Thermal magnetization of the spin-½ Ising ferromagnet in a tilted field on the square lattice with two types of bond at T = 8

The infinite square lattice has sites A and B in each cell (x,y). With a bare letter meaning cell 0, the bonds of type 1 are the translates of A–B, A–B(−1,0) and A–B(0,−1); those of type 2 are the translates of A–B(−1,−1). Each site has Pauli matrices X, Y, Z, and H is the sum of −ZᵢZⱼ over bonds of type 1, −2 ZᵢZⱼ over bonds of type 2 and −Xᵢ − 2 Zᵢ over sites. Bound ⟨Z₁⟩, where spin 1 is on A, in any equilibrium state at temperature T = 8 that has all of H's symmetries.

Bounds are rounded outwards (lower ones down, upper ones up), unless marked "about". Gaps come from the printed numbers.

In equilibrium no local operator a can lower the free energy, which gives the energy–entropy balance ⟨a†[H,a]⟩/T ≥ ⟨a†a⟩ ln(⟨a†a⟩/⟨aa†⟩). The right side is convex, and so at least its tangent (1 + t)⟨a†a⟩ − c⟨aa†⟩ whenever c ≥ eᵗ.

Number the nearby sites 2 = B(−1,−1), 3 = B, 4 = B(−1,0), 5 = B(0,−1), 6 = A(−1,−1), 7 = A(0,−1), 8 = A(−1,0). Then [H, X₁] = −2iY₁Z₃ − 2iY₁Z₄ − 2iY₁Z₅ − 4iY₁Z₂ − 4iY₁ and [H, Z₁] = 2iY₁, and so on. Symmetry, with complex conjugation, reduces the averages needed below to m₁ = ⟨Z₁⟩, m₂ = ⟨Z₁Z₂⟩, m₃ = ⟨X₁⟩, m₄ = ⟨Z₁Z₃⟩, m₅ = ⟨Z₁Z₄⟩, m₆ = ⟨Z₁Z₂Z₃⟩, m₇ = ⟨Z₁Z₂Z₄⟩, m₈ = ⟨Z₂Z₃⟩, m₉ = ⟨Z₂Z₄⟩, m₁₀ = ⟨X₁Z₂⟩, m₁₁ = ⟨X₁Z₃⟩ and m₁₂ = ⟨X₁Z₄⟩. Each inequality is scaled to whole numbers.

For a lower bound:
a = X₂ + iY₂ + Z₁X₂ + iZ₁Y₂ has ⟨a†a⟩ = 4 − 4m₂, ⟨aa†⟩ = 4 + 8m₁ + 4m₂ and ⟨a†[H,a]⟩ = −32 − 24m₁ + 32m₂ + 8m₃ + 8m₄ + 16m₅ + 8m₆ + 16m₇ − 8m₈ − 16m₉, and with t = −1/8, c = 23/26 gives −103 + 106m₁ + 287m₂ + 26m₃ + 26m₄ + 52m₅ + 26m₆ + 52m₇ − 26m₈ − 52m₉ ≥ 0.
a = X₂ + iY₂ + Z₂ has ⟨a†a⟩ = 3 − 2m₁ + 2m₃, ⟨aa†⟩ = 3 + 2m₁ − 2m₃ and ⟨a†[H,a]⟩ = −4 − 14m₁ + 8m₂ + 4m₄ + 8m₅ − 4m₁₀ − 2m₁₁ − 4m₁₂, and with t = 1/2, c = 5/3 gives 55m₁ + 12m₂ − 76m₃ + 6m₄ + 12m₅ − 6m₁₀ − 3m₁₁ − 6m₁₂ ≥ 0.
a = X₁X₂ + iX₁Y₂ + iY₁X₂ − Y₁Y₂ has ⟨a†a⟩ = 4 − 8m₁ + 4m₂, ⟨aa†⟩ = 4 + 8m₁ + 4m₂ and ⟨a†[H,a]⟩ = −32 + 16m₁ − 32m₂ + 8m₃ + 16m₄ + 32m₅ − 16m₆ − 32m₇ + 16m₈ + 32m₉ − 8m₁₀, and with t = 1/2, c = 5/3 gives −10 + 82m₁ − 10m₂ + 3m₃ + 6m₄ + 12m₅ − 6m₆ − 12m₇ + 6m₈ + 12m₉ − 3m₁₀ ≥ 0.
a = X₂ + iY₂ − Z₁X₂ − iZ₁Y₂ has ⟨a†a⟩ = 4 − 8m₁ + 4m₂, ⟨aa†⟩ = 4 − 4m₂ and ⟨a†[H,a]⟩ = −24m₁ + 8m₃ + 8m₄ + 16m₅ − 8m₆ − 16m₇ + 8m₈ + 16m₉ − 8m₁₀, and with t = 1, c = 11/4 gives 3 + 13m₁ − 19m₂ + m₃ + m₄ + 2m₅ − m₆ − 2m₇ + m₈ + 2m₉ − m₁₀ ≥ 0.
Added with weights 5, 3, 10, 72, these make −399 + 2451m₁ + 3m₂ + 4m₃ + 280m₄ + 560m₅ − 2m₆ − 4m₇ + 2m₈ + 4m₉ − 120m₁₀ − 9m₁₁ − 18m₁₂ ≥ 0. As no m exceeds 1 in size, m₁ ≥ −607/2451, about −0.248.

For an upper bound:
a = X₂ − iY₂ has ⟨a†a⟩ = 2 + 2m₁, ⟨aa†⟩ = 2 − 2m₁ and ⟨a†[H,a]⟩ = 8 + 28m₁ + 8m₂ + 2m₃ + 4m₄ + 8m₅, and with t = 2, c = 15/2 gives 40 − 70m₁ + 4m₂ + m₃ + 2m₄ + 4m₅ ≥ 0.
As no m exceeds 1 in size, m₁ ≤ 51/70, about 0.729.

Imposing this for every a on k connected sites, at 12 equally spaced t up to ±1.1, with stationarity and positive density matrices on k + 1 sites, is a semidefinite program. Gaps are relative to the last interval's midpoint, 0.462.
k | shapes of k sites | unknown averages | m₁ ≥ | m₁ ≤ | gap | time
1 | 1 | 14 | −0.355 | 0.789 | 248% | 0.07 s
2 | 3 | 80 | 0.268 | 0.576 | 67% | 0.5 s
3 | 4 | 757 | 0.376 | 0.547 | 37% | 29 s

At k = 2, the range is [−0.935, 0.990] without the balance inequalities, [−0.042, 0.990] with only the negative t, [0.101, 0.578] with only the positive t, and [0.241, 0.707] with four t up to ±0.9. Leaving out stationarity gives [0.262, 0.582]. At other temperatures, with the t spaced to suit, it is [0.067, 0.079] at T = 32, [0.139, 0.198] at T = 16, [0.390, 0.990] at T = 4 and [−0.280, 0.990] at T = 2.